Lower bounds from smaller clusters, for charges (−3, +3, +2, −2) of masses (10, 1, 1, 1)

Four point charges move in continuous three-dimensional space, with H = Σ pᵢ²/2mᵢ + Σᵢ<ⱼ qᵢqⱼ/rᵢⱼ and ħ = 1. Particles 1 to 4 have charges −3, +3, +2, −2 and masses 10, 1, 1, 1. E is the bottom of the spectrum, at zero total momentum. Labels such as 12 name groups of particles. Bound E by splitting H.

Bounds are rounded outwards (lower ones down, upper ones up). Gaps, and percentages of them, come from the printed numbers.

If H is split into pieces, E is at least the sum of their ground energies. An attraction −g/r with kinetic energy νk²/2, where the momentum k is conjugate to the separation, has the ground energy −g²/(2ν). An isolated pair has ν = 1/mᵢ + 1/mⱼ:
attracting pairs | g | ν | energy alone
12 | 9 | 1.1 | −36.82
13 | 6 | 1.1 | −16.36
24 | 6 | 2 | −9
34 | 4 | 2 | −4

Drop the repulsions (14, 23) and divide each particle's kinetic energy equally among its attractions. Rounded down, the pairs get ν₁₂ = ν₁₃ = 0.55; ν₂₄ = ν₃₄ = 1, so E ≥ −½[81/0.55 + 36/0.55 + 36/1 + 16/1] ≥ −132.37. Better, particle 1 gives all to 12; 2 gives all to 12; 3 gives 0.75 to 13 and 0.25 to 34; 4 gives 0.75 to 24 and 0.25 to 34. Then ν₁₂ = 1.1; ν₁₃ = ν₂₄ = 0.75; ν₃₄ = 0.5, and E ≥ −½[81/1.1 + 2 × 36/0.75 + 16/0.5] ≥ −100.82.

At zero total momentum p₁ can be eliminated, and any combination Σcₙpₙ with cⱼ − cᵢ = 1 (and c₁ = 0) is conjugate to the separation of i and j. A semidefinite program picks
k₁₂ = p₂ + 0.1p₃ + 0.27p₄, ν₁₂ = 1.02
k₁₃ = 0.05p₂ + p₃ + 0.21p₄, ν₁₃ = 0.93
k₂₄ = −0.24p₂ + 0.1p₃ + 0.76p₄, ν₂₄ = 1.176
k₃₄ = 0.05p₂ − 0.41p₃ + 0.59p₄, ν₃₄ = 0.864
To three decimals, Σνk² is 1.092p₂² + 1.097p₃² + 1.095p₄² + 0.205p₂·p₃ + 0.192p₂·p₄ + 0.206p₃·p₄, and twice the kinetic energy is 1.1p₂² + 1.1p₃² + 1.1p₄² + 0.2p₂·p₃ + 0.2p₂·p₄ + 0.2p₃·p₄. Unrounded, the latter minus the former is positive semidefinite. So E ≥ −½[81/1.02 + 36/0.93 + 36/1.176 + 16/0.864] ≥ −83.63.

A triple can also keep part of a repulsion. Each takes a positive part of the kinetic form, which fixes its three ν (rounded here, with their shares of the isolated values; the rest of each is spent in triples that lack that pair). Its energy is at least inf (hφ)/φ for its Hamiltonian h and any φ > 0 (Barta). Here log φ is a polynomial of 255 terms in compactified distances, and Bernstein expansions verify the infimum. With optimized shares:
123: potential −4.59/r₁₂ − 5.52/r₁₃ + 5.46/r₂₃, with ν₁₂ = 0.5404 (49%), ν₁₃ = 0.7885 (72%), ν₂₃ = 0.9405 (47%). Its pair 12 alone would have −19.49, and the triple is above −19.841.
124: potential −4.41/r₁₂ − 5.34/r₂₄ + 5.46/r₁₄, with ν₁₂ = 0.5591 (51%), ν₂₄ = 0.9857 (49%), ν₁₄ = 0.1414 (13%). Its pair 12 alone would have −17.39, and the triple is above −17.477.
134: potential −0.48/r₁₃ − 1.84/r₃₄ + 0.54/r₁₄, with ν₁₃ = 0.2229 (20%), ν₃₄ = 0.7535 (38%), ν₁₄ = 0.1861 (17%). Its pair 34 alone would have −2.247, and the triple is above −2.264.
234: potential −0.66/r₂₄ − 2.16/r₃₄ + 0.54/r₂₃, with ν₂₄ = 0.5201 (26%), ν₃₄ = 0.9632 (48%), ν₂₃ = 0.0744 (3.7%). Its pair 34 alone would have −2.422, and the triple is above −2.645.
So E ≥ −19.841 − 17.477 − 2.264 − 2.645 ≥ −42.23.

From above, the separately calculated fragments 12 + 34 give E ≤ −40.81, which 200 correlated Gaussians don't improve. Relative to that energy:
pieces | E ≥ | gap | seconds
pairs, equal shares | −132.37 | 224% | –
pairs, tuned shares | −100.82 | 147% | –
pairs, mixed momenta | −83.63 | 105% | 0.03
triples | −42.23 | 3.5% | 97
Thus −42.23 ≤ E ≤ −40.81, from the row for triples. Triples close 97% of the gap that pairs leave.

The rest is uncertified. The triples' own trial energies add up to −41.90, so up to about 23% of their gap comes from bounding them, and the rest from the splitting. With the repulsions dropped, the best triples would give about −81.1. The last column is the loss, relative to |E|, of the best splitting without that triple and its copies.
triple | loss without it
123 | 33%
124 | 29%
134 | under 0.5%
234 | 0.56%